Four strictly correlated electrons in a Gaussian dot with a power-law core

In the continuous plane, four electrons have a density ρ that is the sum of a part ∝ (1 + r²/4)⁻⁵, holding 0.5, and a part ∝ exp(−r²/25), holding 3.5. Pairs at distance d repel with w = 1/√(d² + 1). V is the least mean repulsion of any plan, a joint distribution of the 4 positions with density ρ.

Bounds on V are rounded outwards (lower ones down, upper ones up), and percentages come from the printed numbers.

A first bound uses only ∫r²ρ = 0.5·(4/3) + 3.5·25 = 529/6. As Σ_{i<j} d² = 4Σ|r_i|² − |Σr_i|², the mean d² of the 6 pairs is at most (2/3)·(529/6) ≈ 58.78, and since w is falling and convex in d², V is at least 6 times w at that d²: V ≥ 0.776.

Upper bounds. The mean number N(r) within r is 1, 2, … at r = 2.03, 3.74, 5.60. Cut ρ into 1600 thin annuli of equal weight, deal them into 400 equally likely configurations, optimize each one's angles and rotate it at random. Placing electrons at N(r) = t, 1 + t, 2 + t, … for 0 < t < 1 gives V ≤ 0.984923, the zigzag t, 2 − t, 2 + t, 4 − t gives 0.963943, and annealing the deal gives 0.960663 (2 s).

Lower bounds. Suppose w ≥ g = u(r) + u(r′) + Σ_{l≤L} K_l(r, r′) cos lθ at all radii and mutual angles θ, where each kernel K_l is positive semidefinite. Summed over all pairs and self-pairs, its term is a sum of squared multipole moments, which average at least those of ρ (zero for l > 0). So V ≥ 3∫ρu + ½∬ρρK₀ − ½Σ∫ρK_l(r, r). A semidefinite program finds g in 18 radial splines, and interval arithmetic checks it everywhere, lowering it slightly where needed. Gaps to the best plan are relative to its repulsion:
L | unknowns | V ≥ | gap | time | g at r = r′ = 3.7
0 | 171 | 0.848884 | 12% | 5 s | 0.134
1 | 342 | 0.959646 | 0.11% | 7 s | 0.182 + 0.057 cos θ
2 | 513 | 0.960466 | 0.021% | 8 s | 0.187 + 0.063 cos θ + 0.004 cos 2θ
3 | 684 | 0.960495 | 0.017% | 10 s | 0.189 + 0.065 cos θ + 0.005 cos 2θ
Terms of g under 0.0005 in size are left out.

So 0.960495 ≤ V ≤ 0.960663. What follows is uncertified.

The bound's derivative approximates the Kantorovich potential v = δV/δρ; a trap −v would balance the repulsion. The last three columns are averages over the best plan, for an electron at r and for the count within r:
r | N(r) | ρ | v − v(8.5) | outward force | distance to nearest neighbour | count's variance
0.61 | 0.20 | 0.15 | 0.487 | 0.039 | 4.0 | 0.16
1.3 | 0.61 | 0.069 | 0.451 | 0.065 | 3.9 | 0.24
2 | 0.99 | 0.043 | 0.399 | 0.080 | 3.9 | 0.10
2.7 | 1.38 | 0.034 | 0.341 | 0.085 | 3.9 | 0.23
3.4 | 1.79 | 0.028 | 0.282 | 0.083 | 4.1 | 0.23
4.1 | 2.21 | 0.023 | 0.227 | 0.075 | 4.6 | 0.26
4.8 | 2.61 | 0.018 | 0.178 | 0.066 | 4.9 | 0.24
5.6 | 3.00 | 0.013 | 0.129 | 0.057 | 5.5 | 0.23
6.6 | 3.39 | 0.0078 | 0.0765 | 0.047 | 6.4 | 0.24
8.5 | 3.81 | 0.0025 | 0 | 0.034 | 7.6 | 0.16

How closely the rounded series for g follow w at r = r′ = 3.7:
θ | w | L = 1 | L = 2 | L = 3
15° | 0.719 | 0.237 | 0.251 | 0.256
30° | 0.463 | 0.231 | 0.244 | 0.248
45° | 0.333 | 0.222 | 0.232 | 0.235
60° | 0.261 | 0.211 | 0.217 | 0.219
75° | 0.217 | 0.197 | 0.200 | 0.201
90° | 0.188 | 0.182 | 0.183 | 0.184
105° | 0.168 | 0.167 | 0.167 | 0.168
120° | 0.154 | 0.154 | 0.154 | 0.154
150° | 0.139 | 0.133 | 0.134 | 0.135
180° | 0.134 | 0.125 | 0.128 | 0.129

Each program's dual is a relaxed pair distribution. In any plan 4 + 2⟨Σ_{i<j} cos lθ⟩ is a mean square, but these distributions need to keep it nonnegative only for l ≤ L:
l | L = 1 | L = 2 | L = 3 | plan
1 | 0.5 | 0.5 | 0.5 | 0.5
2 | −1.3 | 0.5 | 0.6 | 0.5
3 | 9 | 6 | 7 | 6
4 | 5 | 4 | 4 | 5
5 | 1.3 | 0.5 | 2.0 | 1.4
6 | 7 | 7 | 4 | 4

Some of the plan's configurations, as radii and angles from the outermost, with their repulsion before rounding:
5.9 at 0°, 4.6 at 127°, 3.9 at 241°, 0.41 at 29°: repulsion 0.979
6.6 at 0°, 4.8 at 137°, 3.2 at 248°, 0.78 at 44°: repulsion 0.969
7.5 at 0°, 4.4 at 147°, 2.9 at 255°, 1.1 at 46°: repulsion 0.964
8.4 at 0°, 4.1 at 157°, 2.6 at 264°, 1.5 at 52°: repulsion 0.957
6.5 at 0°, 5.8 at 179°, 1.9 at 272°, 1.8 at 87°: repulsion 0.955